Magnetization steps of spins 1/2 on a triangulated polyhedron with 14 vertices

All 14 sites have spin s = 1/2. H = Σ J Sᵢ·Sⱼ over 36 bonds:
J = 1 on the path 1–2–…–14, 1–4, 1–5, 1–6, 2–4, 2–6, 3–6, 3–7, 4–7, 4–8, 5–8, 5–10, 5–14, 6–14, 7–13, 7–14, 8–10, 8–13, 9–11, 9–13, 10–12, 10–14, 11–13, 12–14
Bound the lowest energy E(S) of each total spin. With M the total Sᶻ, which M are provably the ground state's in H − hM?

Bounds on E(S) are rounded outwards (lower ones down, upper ones up), and the largest ε is rounded up. Gaps, steps and percentages come from the printed numbers.

The polarized state has E(7) = 36×0.25 = 9. A magnon Σ uᵢS⁻ᵢ lowers this by ε if εuᵢ = Σⱼ J sⱼ(uᵢ − uⱼ). Here Σⱼ J sⱼ is 2 on {1,2,3,9,11,12} and 3 on {4…8,10,13,14}, which leads to ε(ε³ − 8ε² + (41/2)ε − 67/4)²(ε³ − 9ε² + (51/2)ε − 91/4)(ε⁴ − 11ε³ + (83/2)ε² − (239/4)ε + 45/2) = 0. The largest ε is the top root of ε³ − 9ε² + (51/2)ε − 91/4, just under 4.3009. Magnons are bosons whose hard cores and SᶻSᶻ repulsion (J > 0) only raise the energy, so E(7 − k) ≥ 9 − 4.3009k, and ε is the saturation field.

For S = 3, split H − (36/13)M into solvable pieces and their symmetry images, whose minima add up to a lower bound. S(A) sums the spins on the sites A, and a ⊗ b → c gives the sizes of two spins and of their sum. M′ is a piece's own M:
  (3/13) S₁·S₂ − (3/13)M′ is least at 1/2 ⊗ 1/2 → 0: (3/13)×(−3/4) − (3/13)×0 = −9/52; likewise S₂·S₃, S₉·S₁₁ and S₁₁·S₁₂
  (3/13) S₁·S₅ − (3/13)M′ is least at 1/2 ⊗ 1/2 → 0: (3/13)×(−3/4) − (3/13)×0 = −9/52; likewise S₃·S₇, S₈·S₉ and S₁₂·S₁₄
  (3/13) S₄·S(1,2,3,5,7,8) is least at 1/2 ⊗ 3 → 5/2: (3/13)×(−2) = −6/13 [4 images]
  (5/26) S(1,2,4)² − (15/26)M′ is least at spin 1/2: (5/26)×(3/4) − (15/26)×(1/2) = −15/104 [8 images]
  (5/26) S(1,4,5)² − (15/26)M′ is least at spin 1/2: (5/26)×(3/4) − (15/26)×(1/2) = −15/104 [8 images]
  (5/26) S(4,5,8)² − (3/13)M′ is least at spin 1/2: (5/26)×(3/4) − (3/13)×(1/2) = 3/104 [8 images]
  (3/13) S(5,7)·S(8,14) − (6/13)M′ is least at 1 ⊗ 1 → 1: (3/13)×(−1) − (6/13)×1 = −9/13
Bonds in several pieces get their full J: 2×5/13 + 3/13 = 1 on 1–2, 1–4, 1–5, 2–4, 4–5, 4–8, 5–8 (and bonds equivalent by symmetry). The pieces' fields total 4×15/26 + 2×3/13 = 36/13 on 1, 2, 3, 4, 6, 9…13; 2×15/26 + 6/13 + 5×3/13 = 36/13 on 5, 7, 8, 14. Subtract the squares' s(s+1) terms, 135/13. The sum is −4×9/52 − 4×9/52 − 4×6/13 − 8×15/104 − 8×15/104 + 8×3/104 − 9/13 − 135/13 = −213/13, so at M = S, E(S) ≥ −213/13 + (36/13)S.

A moment bound minimizes ⟨H⟩ requiring only ⟨O†O⟩ ≥ 0 for spin polynomials O of a given degree, and that S² acts as S(S+1) in the moments used. From degree 2 it also uses two facts about a sector's lowest state: ⟨[H, Sᵢ·Sⱼ×Sₖ]⟩ = 0, and ⟨[O, [H, O]]⟩ ≥ 0 for O = Σ c Sᵢ·Sⱼ. At S = 3 the sizes are 22 (<0.1 s) and 496 (0.9 s) moments. Certified bounds on E(S), with the pieces retuned for each S:
S | multiplets | magnons ≥ | pieces ≥ | degree 1 ≥ | degree 2 ≥ | trial ≤
6 | 13 | 4.699 | 4.500 | −4.595 | 4.629 | 4.700
5 | 77 | 0.398 | 0.000 | −8.121 | 0.712 | 0.793
4 | 273 | −3.903 | −4.442 | −10.447 | −2.491 | −2.349
3 | 637 | −8.204 | −8.077 | −11.942 | −5.022 | −4.985
2 | 1001 | −12.505 | −9.000 | −12.928 | −6.392 | −6.207
1 | 1001 | −16.806 | −9.000 | −13.432 | −7.294 | −6.989
0 | 429 | −21.107 | −9.000 | −13.332 | −7.719 | −7.584

Relative to the spectrum's width, about 9 + 7.584 = 16.584, the worst gaps to the trial energies are 82% for magnons (at S = 0), 19% for pieces (at S = 3), 56% for degree 1 (at S = 6) and 1.8% for degree 2 (at S = 1).

M = S is lowest wherever its trial energy − hS is below the lower bound − hS′ of every other spin S′. That proves these steps below saturation:
  M = 0 between h = 0 and −7.294 + 7.584 = 0.29
  M = 2 between h = −6.207 + 7.294 = 1.087 and −5.022 + 6.207 = 1.185
  M = 3 between h = −4.985 + 6.392 = 1.407 and −2.491 + 4.985 = 2.494
  M = 4 between h = −2.349 + 5.022 = 2.673 and 0.712 + 2.349 = 3.061
  M = 5 between h = 0.793 + 2.491 = 3.284 and 4.699 − 0.793 = 3.906
  M = 6 between h = 4.7 − 0.712 = 3.988 and 9 − 4.7 = 4.3
The widest of these, at 3/7 of the full M, spans 25% of the saturation field. The table leaves M = 1 undecided.